The saturation field of a spin-½ Heisenberg strip with one site, two triangles and two squares per cell

Each site n ∈ ℤ has a spin Sₙ of length ½ (ħ = 1), and

H = H₀ − h Sᶻ_total, with H₀ = Σₙ [Sₙ·Sₙ₊₁ + Sₙ·Sₙ₊₂ + Sₙ·Sₙ₊₄].

Bracket h_sat, the least h at which the polarized state is a ground state.

Upper bounds are rounded up.

The polarized state has ⟨H₀⟩ = 0.75 per site. A magnon (one spin lowered by a step) of momentum k costs h + T(k), with T(k) = −3 + cos k + cos 2k + cos 4k.

With u = cos k, h + T = h + 8u⁴ − 6u² + u − 3. This is h at k = 0 and h − 2 at k = π. Over all k, the largest root in h occurs at k ≈ 0.725π. Below it a magnon lowers the energy, so h_sat ≥ h₁ ≈ 4.75695.

For each spin let ν = ½ − Sᶻ and β = S⁺. Then, summing the quadratic form over sites, H = const + β†(h + T)β + V, with

V = Σₙ [νₙνₙ₊₁ + νₙνₙ₊₂ + νₙνₙ₊₄].

Every part is nonnegative at h₁, so h_sat = h₁ exactly.

For comparison, H is the sum of the translates of

K = (1/4) (S₁·S₂ + S₂·S₃ + S₃·S₄ + S₄·S₅) + (1/3) (S₁·S₃ + S₂·S₄ + S₃·S₅) + S₁·S₅ − h[(1/5) (Sᶻ₁ + Sᶻ₂ + Sᶻ₃ + Sᶻ₄ + Sᶻ₅)],

whose polarized state lies below all its states with 1, 2, 3 and 4 magnons beyond h ≈ 6.5654, 4.479, 2.986 and 1.641 respectively (no larger number needs more than the highest of these), so h_sat ≤ 6.566. Adding to K the best terms that cancel between translates gives 4.75696.

With coupling g on Sₙ·Sₙ₊₄, the cluster S₁…S₇ confirms each h₁ as h_sat to 0.00001:

g | h₁ | reached at
−1 | 3.0251 | k ≈ 0.516π
0.25 | 3.375 | cos k = −1/2
0.5 | 3.8017 | k ≈ 0.703π
1.5 | 5.7409 | k ≈ 0.733π
2 | 6.7326 | k ≈ 0.737π
3 | 8.7243 | k ≈ 0.742π